12 repelling beads joined by 11 springs into a tree

Classical beads a to l move in three dimensions. Each of the springs ab, bc, cd, de, dj, dk, dl, ef, eg, eh, ei has the energy r²/2, and each of the 66 pairs of beads adds 1/r, r being their distance. Springs can cross. Enclose the lowest energy E₀.

Bounds are rounded outwards (lower ones down, upper ones up), the best c down, and energies in other dimensions up. Unless stated otherwise, gaps come from the printed bounds.

For any w > 0, 1/r ≥ m(w) − wr²/2 with m = (3/2)w^(1/3), and equality at w = 1/r³. Giving each pair a weight w leaves Σ m(w) plus a quadratic form in the positions, with the matrix Ω = L − L(w), where L is the springs' graph Laplacian and L(w) that of the weights. So Ω ⪰ 0 proves E₀ ≥ Σ m(w).

Equal weights. The degrees are 1, 2, 2, 5, 5, 1, 1, 1, 1, 1, 1, 1, and det(λ − L) = λ(λ − 1)⁵(λ⁶ − 17λ⁵ + 103λ⁴ − 269λ³ + 292λ² − 110λ + 12). Its lowest nonzero root, 0.18715, must cover the eigenvalue 12w of L(w), so w = 0.01559 (rounded down) and E₀ ≥ 24.73.

Paths. There are 11, 22, 21, 8, 4 pairs at graph distances D = 1, 2, 3, 4, 5. Try w = c/D³. By Cauchy–Schwarz a pair's r² is at most D times the sum of r² along a shortest path, so it loads each spring there by c/D², shared equally among such paths. The loads, divided by c, are
de: 1 + 8/4 + 17/9 + 5/16 + 4/25 = 5.3614
cd: 1 + 5/4 + 9/9 + 8/16 + 4/25 = 3.91
bc: 1 + 2/4 + 5/9 + 8/16 + 4/25 = 2.7156
dj dk dl: 1 + 4/4 + 5/9 + 1/16 = 2.6181
ef eg eh ei: 1 + 4/4 + 4/9 + 1/16 + 1/25 = 2.5469
ab: 1 + 1/4 + 1/9 + 4/16 + 4/25 = 1.7711
Loads up to 1 keep Ω ⪰ 0, so c ≈ 0.1865. The unrounded c gives m ≈ 0.8570, 0.4285, 0.2857, 0.2143, 0.1714 and E₀ ≥ 27.25. Testing Ω directly allows c = 0.3062, for 32.15.

Free weights. E is convex in the Gram matrix of the beads, so its minimum in 11 dimensions is easy to find, and its unrounded distances give the best w, here rounded down.
pairs | D | r | w | m | r in 3D
ab | 1 | 1.171 | 0.622 | 1.2804 | 1.17
bc | 1 | 1.413 | 0.354 | 1.0611 | 1.42
cd | 1 | 1.779 | 0.177 | 0.8422 | 1.83
de | 1 | 2.199 | 0.094 | 0.6820 | 2.25
dj dk dl | 1 | 1.343 | 0.412 | 1.1162 | 1.30
ef eg eh ei | 1 | 1.375 | 0.384 | 1.0903 | 1.38
ac | 2 | 2.585 | 0.0579 | 0.5803 | 2.59
bd | 2 | 3.192 | 0.0307 | 0.4697 | 3.25
ce | 2 | 3.699 | 0.0197 | 0.4051 | 4.08
cj ck cl | 2 | 2.295 | 0.0827 | 0.6535 | 2.09
df dg dh di | 2 | 3.079 | 0.0342 | 0.4869 | 3.13–3.14
ej ek el | 2 | 2.876 | 0.042 | 0.5214 | 2.75
fg fh fi gh gi hi | 2 | 2.000 | 0.125 | 0.7500 | 1.73–2.46
jk jl kl | 2 | 2.051 | 0.115 | 0.7294 | 2.23
ad | 3 | 4.362 | 0.012 | 0.3434 | 4.42
be | 3 | 5.044 | 0.00779 | 0.2974 | 5.50
bj bk bl | 3 | 3.525 | 0.0228 | 0.4253 | 3.33
cf cg ch ci | 3 | 4.468 | 0.0112 | 0.3356 | 4.87–4.88
fj fk fl gj gk gl hj hk hl ij ik il | 3 | 3.658 | 0.0204 | 0.4099 | 3.08–3.96
ae | 4 | 6.185 | 0.00422 | 0.2424 | 6.67
aj ak al | 4 | 4.623 | 0.0101 | 0.3242 | 4.43
bf bg bh bi | 4 | 5.751 | 0.00525 | 0.2607 | 6.25–6.26
af ag ah ai | 5 | 6.857 | 0.0031 | 0.2187 | 7.40–7.42
Ω has the diagonal 0.261, 0.896, 1.099, 3.314, 3.212, 0.126, 0.126, 0.126, 0.126, 0.119, 0.119, 0.119, and exact elimination finds only the positive pivots 0.261, 0.349, 0.180, 0.198, 0.458, 0.0008, 0.0008, 0.0007, 0.0006, 0.003, 0.002. So E₀ ≥ 36.50. Weights of 14 digits (<0.01 s) give 36.52, and with the best of 150 descents in 3D,
36.52 ≤ E₀ ≤ 36.78.

Relative to the upper bound, the gap is 33% with equal weights, 26% with paths, 13% with the best c and 0.71% with free weights. The relaxed optimum spans 7 dimensions (numerically), with Σx² = 59.5, 6.57, 2.10, 2.10, 2.00, 2.00, 2.00 along its principal axes. The trial has Σx² = 70.8, 5.50, 5.50. Of the gap, from unrounded values, 0.4% is the quadratic form Ω, and the tangents lose 99.6%, led by the rows of fg (50.1%), fj (18.4%) and cj (6.4%). The best energies found in 1D (43.82) and in 2D (37.67) obey the same bound.